Magnetization steps of spins 1/2 on a pair of 8-rings joined by one bond

All 16 sites have spin s = 1/2. H = Σ J Sᵢ·Sⱼ over 17 bonds:
J = 1 on the path 1–2–…–8, the path 9–10–…–16, 1–8, 1–9, 9–16
Bound the lowest energy E(S) of each total spin. With M the total Sᶻ, which M are provably the ground state's in H − hM?

Bounds on E(S) are rounded outwards (lower ones down, upper ones up), and the largest ε is rounded up. Gaps, steps and percentages come from the printed numbers.

The polarized state has E(8) = 17×0.25 = 4.25. A magnon Σ uᵢS⁻ᵢ lowers this by ε if εuᵢ = Σⱼ J sⱼ(uᵢ − uⱼ). Here Σⱼ J sⱼ is 1.5 on {1,9} and 1 on {2…8,10…16}, which leads to ε(ε − 1)³(ε − 2)(ε² − 2ε + 1/2)³(ε⁵ − 6ε⁴ + (25/2)ε³ − (21/2)ε² + 3ε − 1/8) = 0. The largest ε is just under 2.4155. Magnons are bosons whose hard cores and SᶻSᶻ repulsion (J > 0) only raise the energy, so E(8 − k) ≥ 4.25 − 2.4155k, and ε is the saturation field.

For S = 3, split H − 2M into solvable pieces, whose minima add up to a lower bound. S(A) sums the spins on the sites A, and a ⊗ b → c gives the sizes of two spins and of their sum. M′ is a piece's own M:
  0.4 S₁·S₂ − 0.4M′ is least at 1/2 ⊗ 1/2 → 0: 0.4×(−0.75) − 0.4×0 = −0.3; likewise S₁·S₈, S₉·S₁₀ and S₉·S₁₆
  0.6 S₁·S₉ − 0.6M′ is least at 1/2 ⊗ 1/2 → 0: 0.6×(−0.75) − 0.6×0 = −0.45
  S₂·S₃ − M′ is least at 1/2 ⊗ 1/2 → 0: −0.75 − 1×0 = −0.75; likewise S₇·S₈, S₁₀·S₁₁ and S₁₅·S₁₆
  S₃·S₄ − M′ is least at 1/2 ⊗ 1/2 → 0: −0.75 − 1×0 = −0.75; likewise S₆·S₇, S₁₁·S₁₂ and S₁₄·S₁₅
  S₄·S₅ − M′ is least at 1/2 ⊗ 1/2 → 0: −0.75 − 1×0 = −0.75; likewise S₅·S₆, S₁₂·S₁₃ and S₁₃·S₁₄
  0.4 S₁·S(2,8) − 0.6M′ is least at 1/2 ⊗ 1 → 1/2: 0.4×(−1) − 0.6×(1/2) = −0.7; likewise S₉·S(10,16)
  0.2 S₁·S(2,8,9) is least at 1/2 ⊗ 3/2 → 1: 0.2×(−1.25) = −0.25; likewise S₉·S(1,10,16)
Bonds in several pieces get their full J: 2×0.4 + 0.2 = 1 on 1–2; 0.6 + 2×0.2 = 1 on 1–9 (and bonds equivalent by symmetry). The pieces' fields total 2×0.6 + 2×0.4 = 2 on 1, 9; 1 + 0.6 + 0.4 = 2 on 2, 8, 10, 16; 2×1 = 2 on 3…7, 11…15. The sum is −4×0.3 − 0.45 − 4×0.75 − 4×0.75 − 4×0.75 − 2×0.7 − 2×0.25 = −12.55, so at M = S, E(S) ≥ −12.55 + 2S.

A moment bound minimizes ⟨H⟩ requiring only ⟨O†O⟩ ≥ 0 for spin polynomials O of a given degree (at degree 3, scalars and vectors on connected sites), and that S² acts as S(S+1) in the moments used. From degree 2 it also uses two facts about a sector's lowest state: ⟨[H, Sᵢ·Sⱼ×Sₖ]⟩ = 0, and ⟨[O, [H, O]]⟩ ≥ 0 for O = Σ c Sᵢ·Sⱼ. At S = 3 the sizes are 31 (<0.1 s), 940 (2 s) and 1255 (3 s) moments. Certified bounds on E(S), with the pieces retuned for each S:
S | multiplets | magnons ≥ | pieces ≥ | degree 1 ≥ | degree 2 ≥ | degree 3 ≥ | trial ≤
7 | 15 | 1.834 | 1.750 | −5.516 | 1.834 | 1.834 | 1.835
6 | 104 | −0.581 | −0.550 | −7.338 | −0.256 | −0.166 | −0.119
5 | 440 | −2.997 | −2.550 | −8.896 | −2.202 | −2.077 | −2.003
4 | 1260 | −5.412 | −4.550 | −10.189 | −3.942 | −3.815 | −3.713
3 | 2548 | −7.828 | −6.550 | −11.219 | −5.420 | −5.288 | −5.159
2 | 3640 | −10.243 | −8.250 | −11.989 | −6.505 | −6.426 | −6.366
1 | 3432 | −12.659 | −8.250 | −12.499 | −7.144 | −7.096 | −7.016
0 | 1430 | −15.074 | −8.250 | −12.751 | −7.422 | −7.415 | −7.413

Relative to the spectrum's width, about 4.25 + 7.413 = 11.663, the worst gaps to the trial energies are 66% for magnons (at S = 0), 16% for pieces (at S = 2), 63% for degree 1 (at S = 7), 2.2% for degree 2 (at S = 3) and 1.1% for degree 3 (at S = 3).

M = S is lowest wherever its trial energy − hS is below the lower bound − hS′ of every other spin S′. That proves these steps below saturation:
  M = 0 between h = 0 and −7.096 + 7.413 = 0.317
  M = 1 between h = −7.016 + 7.415 = 0.399 and −6.426 + 7.016 = 0.59
  M = 2 between h = −6.366 + 7.096 = 0.73 and −5.288 + 6.366 = 1.078
  M = 3 between h = −5.159 + 6.426 = 1.267 and −3.815 + 5.159 = 1.344
  M = 4 between h = −3.713 + 5.288 = 1.575 and −2.077 + 3.713 = 1.636
  M = 5 between h = −2.003 + 3.815 = 1.812 and −0.166 + 2.003 = 1.837
  M = 7 between h = 1.835 + 0.166 = 2.001 and 4.25 − 1.835 = 2.415
The widest of these, at 7/8 of the full M, spans 17% of the saturation field. The table leaves M = 6 undecided. The graph is bipartite, so Lieb–Mattis gives S = 0 at h = 0 without any numerics.